Power iteration with two-sided bounds for a lattice exciton on the complete bipartite graph of 2 + 3 sites

The bonds ⟨ij⟩ are 1–3, 1–4, 1–5, 2–3, 2–4, 2–5. An electron hops with amplitude −t and a hole with −t′. They have energy U on the same site and V on bonded sites. Enclose the lowest eigenvalue E₀ for
  (a) t = 2; t′ = 1; U = −6; V = −2
  (b) t = 1; t′ = 3; U = −6; V = 0
  (c) t = 1; t′ = 1; U = −3; V = 0
  (d) t = 3; t′ = 4; U = −12; V = 0

Bounds are rounded outwards (lower ones down, upper ones up). Percentages come from the rounded numbers as printed.

(a) Let ψ depend on the particles' sites, in the order named. No off-diagonal element is positive, so by Perron–Frobenius some ground state is nonnegative and has every symmetry. Up to the site permutations (3 4 5), (1 2) and (3 4), the amplitudes (with their weights) are ψ₁ on [1,1] (2), ψ₂ on [1,2] (2), ψ₃ on [1,3] (6), ψ₄ on [3,1] (6), ψ₅ on [3,3] (3), ψ₆ on [3,4] (6). The weight w counts the configurations that share an amplitude. H is symmetric for the squared norm Σ wψ², and ⟨H⟩ = Σ wψ(Hψ)/Σ wψ². On the amplitudes, H acts as
  (Hψ)₁ = −6ψ₁ − 3ψ₃ − 6ψ₄
  (Hψ)₂ = −3ψ₃ − 6ψ₄
  (Hψ)₃ = −ψ₁ − ψ₂ − 2ψ₃ − 2ψ₅ − 4ψ₆
  (Hψ)₄ = −2ψ₁ − 2ψ₂ − 2ψ₄ − ψ₅ − 2ψ₆
  (Hψ)₅ = −4ψ₃ − 2ψ₄ − 6ψ₅
  (Hψ)₆ = −4ψ₃ − 2ψ₄

For any positive ψ, E₀ lies between the least and the greatest ratio Hψ/ψ (Collatz–Wielandt), taken entry by entry. A well-chosen constant minus H amplifies the ground state. Apply −H repeatedly, removing common factors. Each row gives valid bounds, rounded outwards, with the first entry that sets each, and the best are kept:
ψ | Hψ | least ratio | greatest ratio
(1, 1, 1, 1, 1, 1) | (−15, −9, −10, −9, −12, −6) | −15.0000 (ψ₁) | −6.0000 (ψ₆)
(15, 9, 10, 9, 12, 6) | (−174, −84, −92, −90, −130, −58) | −11.6000 (ψ₁) | −9.2000 (ψ₃)
(87, 42, 46, 45, 65, 29) | (−930, −408, −467, −471, −664, −274) | −10.6897 (ψ₁) | −9.4482 (ψ₆)
(930, 408, 467, 471, 664, 274) | (−9807, −4227, −4696, −4830, −6794, −2810) | −10.5452 (ψ₁) | −10.0556 (ψ₃)
The last ψ has ⟨H⟩ = −66651312/6475452 ≤ −10.2929.

Hence −10.5452 ≤ E₀ ≤ −10.2929, a gap of 5.9% of the trial energy's depth below the best unsymmetrized configuration (at −6). Numerically (uncertified) E₀ ≈ −10.2986, so the lower bound has 98% of the slack.

(b) Now
  (Hψ)₁ = −6ψ₁ − 9ψ₃ − 3ψ₄
  (Hψ)₂ = −9ψ₃ − 3ψ₄
  (Hψ)₃ = −3ψ₁ − 3ψ₂ − ψ₅ − 2ψ₆
  (Hψ)₄ = −ψ₁ − ψ₂ − 3ψ₅ − 6ψ₆
  (Hψ)₅ = −2ψ₃ − 6ψ₄ − 6ψ₅
  (Hψ)₆ = −2ψ₃ − 6ψ₄

Apply 2 − H repeatedly:
ψ | Hψ | least ratio | greatest ratio
(1, 1, 1, 1, 1, 1) | (−18, −12, −9, −11, −14, −8) | −18.0000 (ψ₁) | −8.0000 (ψ₆)
(20, 14, 11, 13, 16, 10) | (−258, −138, −138, −142, −196, −100) | −12.9000 (ψ₁) | −9.8571 (ψ₂)
(149, 83, 80, 84, 114, 60) | (−1866, −972, −930, −934, −1348, −664) | −12.5235 (ψ₁) | −11.0666 (ψ₆)
The last ψ has ⟨H⟩ = (−556068 − 161352 − 446400 − 470736 − 461016 − 239040)/(44402 + 13778 + 38400 + 42336 + 38988 + 21600) ≤ −11.7020.

Hence −12.5235 ≤ E₀ ≤ −11.7020, a gap of 14% of the trial energy's depth below the best unsymmetrized configuration (at −6). Numerically E₀ ≈ −11.7450, so the lower bound has 95% of the slack.

(c) Now
  (Hψ)₁ = −3ψ₁ − 3ψ₃ − 3ψ₄
  (Hψ)₂ = −3ψ₃ − 3ψ₄
  (Hψ)₃ = −ψ₁ − ψ₂ − ψ₅ − 2ψ₆
  (Hψ)₄ = −ψ₁ − ψ₂ − ψ₅ − 2ψ₆
  (Hψ)₅ = −2ψ₃ − 2ψ₄ − 3ψ₅
  (Hψ)₆ = −2ψ₃ − 2ψ₄

Apply 1 − H repeatedly:
ψ | Hψ | least ratio | greatest ratio
(1, 1, 1, 1, 1, 1) | (−9, −6, −5, −5, −7, −4) | −9.0000 (ψ₁) | −4.0000 (ψ₆)
(10, 7, 6, 6, 8, 5) | (−66, −36, −35, −35, −48, −24) | −6.6000 (ψ₁) | −4.8000 (ψ₆)
(76, 43, 41, 41, 56, 29) | (−474, −246, −233, −233, −332, −164) | −6.2369 (ψ₁) | −5.6551 (ψ₆)
(550, 289, 274, 274, 388, 193) | (−3294, −1644, −1613, −1613, −2260, −1096) | −5.9891 (ψ₁) | −5.6787 (ψ₆)
The last ψ has ⟨H⟩ = −13776984/2348080 ≤ −5.8673.

Hence −5.9891 ≤ E₀ ≤ −5.8673, a gap of 4.2% of the trial energy's depth below the best unsymmetrized configuration (at −3). Numerically E₀ ≈ −5.8697, so the lower bound has 98% of the slack.

(d) Now
  (Hψ)₁ = −12ψ₁ − 12ψ₃ − 9ψ₄
  (Hψ)₂ = −12ψ₃ − 9ψ₄
  (Hψ)₃ = −4ψ₁ − 4ψ₂ − 3ψ₅ − 6ψ₆
  (Hψ)₄ = −3ψ₁ − 3ψ₂ − 4ψ₅ − 8ψ₆
  (Hψ)₅ = −6ψ₃ − 8ψ₄ − 12ψ₅
  (Hψ)₆ = −6ψ₃ − 8ψ₄

Apply 2 − H repeatedly:
ψ | Hψ | least ratio | greatest ratio
(1, 1, 1, 1, 1, 1) | (−33, −21, −17, −18, −26, −14) | −33.0000 (ψ₁) | −14.0000 (ψ₆)
(35, 23, 19, 20, 28, 16) | (−828, −408, −412, −414, −610, −274) | −23.6572 (ψ₁) | −17.1250 (ψ₆)
(449, 227, 225, 227, 333, 153) | (−10131, −4743, −4621, −4584, −7162, −3166) | −22.5635 (ψ₁) | −20.1938 (ψ₄)
The last ψ has ⟨H⟩ = −33793944/1592305 ≤ −21.2232.

Hence −22.5635 ≤ E₀ ≤ −21.2232, a gap of 15% of the trial energy's depth below the best unsymmetrized configuration (at −12). Numerically E₀ ≈ −21.2735, so the lower bound has 96% of the slack.